Quantum Max Cut on a graph with 6 vertices and 9 edges, with weights

On 6 qubits, hᵢⱼ = (1 − SWAPᵢⱼ)/2 projects on a singlet. Bound the top eigenvalue λ of Σ w hᵢⱼ over the 9 edges:
w = 3 on 4–5
w = 2 on 1–6, 2–3
w = 1 on 1–2, 3–4, 3–5, 3–6, 4–6, 5–6

Bounds are rounded outwards (lower ones down, upper ones up). Percentages come from the printed bounds, and the share of λ that the matching achieves is rounded down.

Any state's score bounds λ from below. A maximum cut, {1,3,5} | {2,4,6}, misses 3–5, 4–6, and scores 11/2 as a product state. Singlets on the matching 1–6, 2–3, 4–5 leave 1/4 on the other edges, and score 7 + 6/4 = 8.5.

From above, a star of d edges has Σh ≤ (d+1)/2, so the positive parts of 2⟨h⟩ − 1 form a fractional matching. Its dual, yᵢ + yⱼ ≥ w with y = 2 on {2,5,6} and 1 on {4} (0 elsewhere), gives λ ≤ (13 + 7)/2 = 10.

Squares of Hermitian operators are nonnegative, and expand by h² = h and {hᵢⱼ, hᵢₖ} = (hᵢⱼ + hᵢₖ − hⱼₖ)/2. Images are under the 4 symmetries generated by (4 5) and (1 2)(3 6).
  (6 − 2h₁₂ − 5h₁₆)² = 36 − 15h₁₂ − 30h₁₆ − 5h₂₆, weight 1, 2 images
  (6 − 5h₁₆ − 2h₃₆)² = 36 − 30h₁₆ − 15h₃₆ − 5h₁₃, weight 1, 2 images
  (3 − 2(h₃₄ + h₃₅ + h₄₅))² = 9 − 6(h₃₄ + h₃₅ + h₄₅), weight 5, 2 images
The weighted sum is ≥ 0, with constant 2×36 + 2×36 + 2×5×9 = 234. Dropping non-edges, each coefficient of −h should reach 30w:
  1–2: 2×15 = 30
  1–6, 2–3: 2×30 = 60
  3–4, 3–5, 4–6, 5–6: 5×6 = 30
  3–6: 2×15 = 30
  4–5: 2×5×6 = 60, short by 30
Since h ≤ 1, λ ≤ (234 + 30)/30 = 8.8.

Diagonalization certifies 8.73205 ≤ λ ≤ 8.73206. Measured from the lower end, the stars are 15% off and these squares 0.78%. At level k of a hierarchy, a semidefinite program finds the best sum of squares of degree-k polynomials in Paulis or swaps:
  Pauli level 1 (7 moments): λ ≤ 10.0001, 15% off
  swap level 1 (24 moments): λ ≤ 8.73206, <0.001% off
  Pauli level 2 (24 moments): λ ≤ 8.73206, <0.001% off
  swap level 2 (31 moments, 0.2 s): λ ≤ 8.73206, <0.001% off

Total spin 3 scores 0. For each lower total spin S, the top eigenvalue, and its bound from swap level 1 with ⟨hS²⟩ = S(S+1)⟨h⟩ imposed:
  S = 2, irrep [5,1], dimension 6 − 1 = 5: 4; bound 4.001
  S = 1, irrep [4,2], dimension 15 − 6 = 9: 7; bound 7.076
  S = 0, irrep [3,3], dimension 20 − 15 = 5: x/2 ≈ 8.732, where x² − 28x + 184 = 0; bound 8.733
Only S = 0 has a bound reaching λ.

By the printed squares alone, the matching achieves 8.5/8.8 ≥ 96.5% of λ.